Order of two Bloch levels at k = (0, 1/2) in an oblique lattice with plane group p2

A particle in the infinite continuum has H = −∇² + V, with

V = −0.8 C₁ + 0.5 C₂
C₁ = cos x
C₂ = cos y

The coordinates are the phases bᵢ·r of the cell's reciprocal basis, so ∇² = ∂x² + 0.5∂x∂y + 2∂y², with energies in units of ħ²b₁²/2m. Reciprocal vectors G = (h, j) have integer entries, and |G|² = h² + 0.5hj + 2j².

At Bloch vector k = (0, 1/2), sector A is even under (x, y) → (−x, −y). Sector B is odd under (−x, −y). Bound their lowest levels, E_A and E_B, and Δ = E_B − E_A.

Bounds are rounded outwards (lower ones down, upper ones up). Percentages and bounds on Δ come from the printed numbers.

Term by term, V ≥ v = −(0.8×1 + 0.5×1) = −1.3.

Sector A has symmetrized waves of kinetic energy 0.5, 1.25, 1.75, …, of which six are needed.

function | kinetic energy t | mean square
f₁ = cos(y/2) | 0.5 | 1/2
f₂ = cos(x − y/2) | 1.25 | 1/2
f₃ = cos(x + y/2) | 1.75 | 1/2
f₄ = cos(2x − y/2) | 4 | 1/2
f₅ = cos(3y/2) | 4.5 | 1/2
f₆ = cos(x − 3y/2) | 4.75 | 1/2

C₁f₁ = (1/2) f₂ + (1/2) f₃
C₂f₁ = (1/2) f₁ + (1/2) f₅
Vf₁ = 0.25 f₁ − 0.4 f₂ − 0.4 f₃ + 0.25 f₅
C₁f₂ = (1/2) f₁ + (1/2) f₄
C₂f₂ = (1/2) f₃ + (1/2) f₆
Vf₂ = −0.4 f₁ + 0.25 f₃ − 0.4 f₄ + 0.25 f₆

So f₁ has energy θ = 0.5 + 0.25 = 0.75, and squared couplings (after normalization) w₂ = 0.4² = 0.16, w₃ = 0.4² = 0.16 and w₅ = 0.25² = 0.0625. Orthogonal to f₁ and f₂, H ≥ t + v ≥ 1.75 − 1.3 = 0.45. So E = 0.16 is a lower bound if the Schur complement of H − E on f₁ and f₂ is nonnegative. Each other function lowers that by at most the product of its couplings over t + v − E, which leaves 1/2 × [[a, b], [b, c]], with
a = 0.59 − 0.16/0.29 − 0.0625/3.04 ≥ 0.017
c = 1.09 − 0.0625/0.29 − 0.16/2.54 − 0.0625/3.29 ≥ 0.792
|b| = |−0.4 + 0.1/0.29| ≤ 0.056
As a > 0 and ac ≥ b², E_A ≥ 0.16. From above, f₁ + u f₂ has energy (0.75 − 0.8 u + 1.25 u²)/(1 + u²), and u = 0.55 gives E_A ≤ 0.53.

Sector B starts at t = 0.5, 1.25, 1.75, …, of which six are needed.

function | t | mean square
g₁ = sin(y/2) | 0.5 | 1/2
g₂ = sin(x − y/2) | 1.25 | 1/2
g₃ = sin(x + y/2) | 1.75 | 1/2
g₄ = sin(2x − y/2) | 4 | 1/2
g₅ = sin(3y/2) | 4.5 | 1/2
g₆ = sin(x − 3y/2) | 4.75 | 1/2

C₁g₁ = −(1/2) g₂ + (1/2) g₃
C₂g₁ = −(1/2) g₁ + (1/2) g₅
Vg₁ = −0.25 g₁ + 0.4 g₂ − 0.4 g₃ + 0.25 g₅
C₁g₂ = −(1/2) g₁ + (1/2) g₄
C₂g₂ = (1/2) g₃ + (1/2) g₆
Vg₂ = 0.4 g₁ + 0.25 g₃ − 0.4 g₄ + 0.25 g₆

Here θ = 0.5 − 0.25 = 0.25, and w₂ = 0.4² = 0.16, w₃ = 0.4² = 0.16 and w₅ = 0.25² = 0.0625. Keeping g₁ and g₂, with E = −0.231 below 1.75 − 1.3:
a = 0.481 − 0.16/0.681 − 0.0625/3.431 ≥ 0.2278
c = 1.481 − 0.0625/0.681 − 0.16/2.931 − 0.0625/3.681 ≥ 1.3176
|b| = |0.4 + 0.1/0.681| ≤ 0.5469
As a > 0 and ac ≥ b², E_B ≥ −0.231. From above, g₁ + u g₂ has energy (0.25 + 0.8 u + 1.25 u²)/(1 + u²), and u = −0.35 gives E_B ≤ 0.110.

So far −0.761 ≤ Δ ≤ −0.05, which already puts B lower. Now let P project on a sector's n functions of least kinetic energy, listed above or not. Ritz's upper bound ignores the rest. Schur's lower bound keeps the couplings to them, but lowers V to −1.3 among them. Aronszajn's lowers W = V + 1.3 ≥ 0 to WP(PWP)⁻¹PW, and also bounds the second level, which Temple's inequality needs.

sector | n | Ritz (upper) | Schur | Aronszajn | Temple | (upper − best lower)/splitting | time
A | 1 | 0.75 | −0.26 | −0.14 | no bound | 182% | 3 ms
A | 3 | 0.481 | 0.444 | 0.446 | 0.328 | 7.2% | 3 ms
A | 7 | 0.4563 | 0.4548 | 0.4549 | 0.4466 | 0.29% | 3 ms
A | 16 | 0.4551487 | 0.4551475 | 0.4551475 | 0.4551266 | 0.00025% | 3 ms
B | 1 | 0.25 | −0.41 | −0.27 | no bound | 107% | 3 ms
B | 3 | −0.011 | −0.040 | −0.038 | −0.083 | 5.5% | 3 ms
B | 7 | −0.0318 | −0.0334 | −0.0333 | −0.0378 | 0.31% | 3 ms
B | 16 | −0.0330637 | −0.0330649 | −0.0330649 | −0.0330757 | 0.00025% | 3 ms

Hence −0.4882136 ≤ Δ ≤ −0.4882112, and B is lower. Among all the levels at this k (uncertified), E_A is band 2 and E_B is band 1.

First-order perturbation theory gives Δ = −0.5. Second order gives 0.75 − 0.16/0.75 − 0.16/1.25 − 0.0625/4 ≈ 0.393 for A, which is provably too low, by about 13% of |Δ|. For B it gives 0.25 − 0.16/0.75 − 0.16/1.25 − 0.0625/4 ≈ −0.107, which is provably too low, by about 15% of |Δ|.

Against E_A ≈ 0.455148, at n = 7 the Ritz value, 0.456229, is 0.001081 too high and the Schur bound, 0.454851, is 0.000297 too low. The omitted part of the state has mean kinetic energy 6.5 and mean potential −0.1 (uncertified), where the bound assumes −1.3. Giving every omitted function the least of their kinetic energies, 6.25, makes the Schur bound 0.454765, which multiplies its error by 1.3.